A particle in a polyiamond of 38 triangles

·· ·· ·· ·· ▲A ·· ·· ·· ·· ·· ·· ··
·· ▲B ▼C ▲D ▼E ▲F ▼G ▲H ▼I ▲J ▼K ··
·· ▼L ▲M ▼N ▲O ▼P ▲Q ▼R ▲S ▼T ▲U ▼V
▼W ▲X ▼Y ▲Z ▼a ▲b ▼c ▲d ▼e ▲f ·· ··
·· ▼g ·· ▼h ▲i ▼j ·· ▼k ▲l ·· ·· ··

These equilateral triangles of side 1 are joined along their common edges. Bound the lowest eigenvalue λ₁ of the continuum −∇² with hard walls. Which corners limit the accuracy?

Bounds are rounded outwards (lower ones down, upper ones up), and the tabulated levels μ are rounded down. Gaps come from the printed bounds.

The area is 19√3/2, so Faber–Krahn gives λ₁ ≥ 1.104. Along the three lattice directions, chord lengths ℓ are at most (6, 5, 4) in P and Q; (5, 5, 4) in E, F, c and d; (6, 4, 4) in M, N and O. Each chord costs at least π²/ℓ², |∇ψ|² is 2/3 of the three squared derivatives' sum, and no triangle, listed or not, has a smaller Σ1/ℓ² than the first, so λ₁ ≥ (2π²/3)(1/36 + 1/25 + 1/16) ≥ 0.8571.

Crouzeix–Raviart functions are linear on each triangle and match only at edge midpoints. Their lowest level μ obeys μu = 16u − 4s, where s sums u over the other edges of an edge's two triangles. By Collatz–Wielandt, the largest s/u for any positive u on the 45 inner edges bounds μ from below:

edge | u | s | s/u ≤
AE | 26 | 44 + 49 = 93 | 3.577
BC | 12 | 12 + 31 = 43 | 3.584
BL | 12 | 12 + 32 = 44 | 3.667
CD | 31 | 12 + 44 + 56 = 112 | 3.613
DE | 44 | 26 + 31 + 56 + 49 = 162 | 3.682
DN | 56 | 31 + 44 + 57 + 74 = 206 | 3.679
EF | 49 | 26 + 44 + 41 + 69 = 180 | 3.674
FG | 41 | 49 + 69 + 33 = 151 | 3.683
FP | 69 | 49 + 41 + 82 + 81 = 253 | 3.667
GH | 33 | 41 + 28 + 52 = 121 | 3.667
HI | 28 | 33 + 52 + 18 = 103 | 3.679
HR | 52 | 33 + 28 + 72 + 57 = 190 | 3.654
IJ | 18 | 28 + 12 + 25 = 65 | 3.612
JK | 12 | 18 + 25 = 43 | 3.584
JT | 25 | 18 + 12 + 40 + 20 = 90 | 3.600
LM | 32 | 12 + 57 + 46 = 115 | 3.594
MN | 57 | 56 + 32 + 46 + 74 = 208 | 3.650
MY | 46 | 32 + 57 + 32 + 47 = 168 | 3.653
NO | 74 | 56 + 57 + 82 + 77 = 272 | 3.676
OP | 82 | 69 + 74 + 77 + 81 = 301 | 3.671
Oa | 77 | 74 + 82 + 61 + 66 = 283 | 3.676
PQ | 81 | 69 + 82 + 72 + 75 = 298 | 3.680
QR | 72 | 52 + 81 + 75 + 57 = 265 | 3.681
Qc | 75 | 81 + 72 + 65 + 58 = 276 | 3.680
RS | 57 | 52 + 72 + 40 + 45 = 209 | 3.667
ST | 40 | 25 + 57 + 45 + 20 = 147 | 3.675
Se | 45 | 57 + 40 + 43 + 24 = 164 | 3.645
TU | 20 | 25 + 40 + 6 = 71 | 3.550
UV | 6 | 20 | 3.334
WX | 12 | 32 + 12 = 44 | 3.667
XY | 32 | 46 + 12 + 12 + 47 = 117 | 3.657
Xg | 12 | 12 + 32 = 44 | 3.667
YZ | 47 | 46 + 32 + 61 + 34 = 173 | 3.681
Za | 61 | 77 + 47 + 34 + 66 = 224 | 3.673
Zh | 34 | 47 + 61 + 14 = 122 | 3.589
ab | 66 | 77 + 61 + 65 + 40 = 243 | 3.682
bc | 65 | 75 + 66 + 40 + 58 = 239 | 3.677
bj | 40 | 66 + 65 + 15 = 146 | 3.650
cd | 58 | 75 + 65 + 43 + 30 = 213 | 3.673
de | 43 | 45 + 58 + 30 + 24 = 157 | 3.652
dk | 30 | 58 + 43 + 9 = 110 | 3.667
ef | 24 | 45 + 43 = 88 | 3.667
hi | 14 | 34 + 15 = 49 | 3.500
ij | 15 | 40 + 14 = 54 | 3.600
kl | 9 | 30 | 3.334

So μ ≥ 16 − 4×151/41 = 52/41, from FG. Liu's bound 1/λ₁ ≤ 1/μ + (0.1893h)² allows for what such functions miss on triangles of side h. With h = 1 it gives λ₁ ≥ 1.213. From above, take a continuous piecewise linear ψ with these values on the lattice with h = 1/2, where dots lie on the wall:

                     ·
                   ·   ·
         ·   ·   ·   4   ·   ·   ·   ·   ·   ·   ·
       ·   3   6   9  10   9   8   6   4   1   ·
     ·   3   8  13  16  17  15  12   8   4   ·   ·   ·
       ·   6  13  18  20  19  16  12   6   2   0   ·
 ·   ·   ·   9  15  19  19  17  13   7   ·   ·   ·
   ·   1   4   9  14  15  13  10   7   3   ·
     ·   1   ·   7   9   8   ·   3   ·   ·   ·
       ·   ·   ·   4   4   ·   ·   1   ·
         ·       ·   ·   ·       ·   ·   ·

With Σψ² = 6024 and Σψψ′ = 16193 over neighbouring pairs, λ₁ ≤ 32(18072 − 16193)/(18072 + 16193) ≤ 1.755. On finer meshes, the same two methods give:

h | edges | μ | lower | upper | gap/upper | time
1/2 | 204 | 1.494 | 1.474 | 1.745 | 16% | 20 ms
1/4 | 864 | 1.559 | 1.553 | 1.656 | 6.2% | 30 ms
1/8 | 3552 | 1.5855 | 1.584 | 1.624 | 2.5% | 80 ms
1/16 | 14400 | 1.596 | 1.595 | 1.612 | 1.1% | 0.9 s (also bounding λ₂ to λ₅)

The finest mesh also proves λ₂ ≥ ρ = 3.09. For a normalized trial state u of energy Λ < ρ and a field σ with div σ = −Λu, let η² = ∫|σ − ∇u|². Lehmann–Goerisch gives 1/λ₁ ≤ 1/Λ + ρη²/(Λ²(ρ − Λ)).

degree | triangles | η² | lower | upper Λ | gap/upper | time
2 | 152 | 0.0304 | 1.563 | 1.6252 | 3.8% | 10 ms
4 | 152 | 0.0078 | 1.592 | 1.609 | 1.1% | 30 ms
2 | 328, graded | 0.00402 | 1.5990 | 1.60742 | 0.52% | 30 ms
4 | 504, graded | 3.7×10⁻⁵ | 1.603860 | 1.6039371 | 0.0048% | 0.1 s

At a corner of angle θ, ψ grows as r to the power 180°/θ. With degree 4 and no grading, the small triangles that touch singular corners hold these shares of η²:

corner shared by | angle | exponent | share
bcdjk | 300° | 3/5 | 39.8%
XYZgh | 300° | 3/5 | 14.4%
LMWXY | 300° | 3/5 | 13.6%
STUef | 300° | 3/5 | 13.6%
defkl | 300° | 3/5 | 8.0%
AEFG | 240° | 3/4 | 4.4%
ACDE | 240° | 3/4 | 3.1%
JKTUV | 300° | 3/5 | 2.6%
the other six together | – | – | 0.1%

The rest of the mesh holds 0.4%.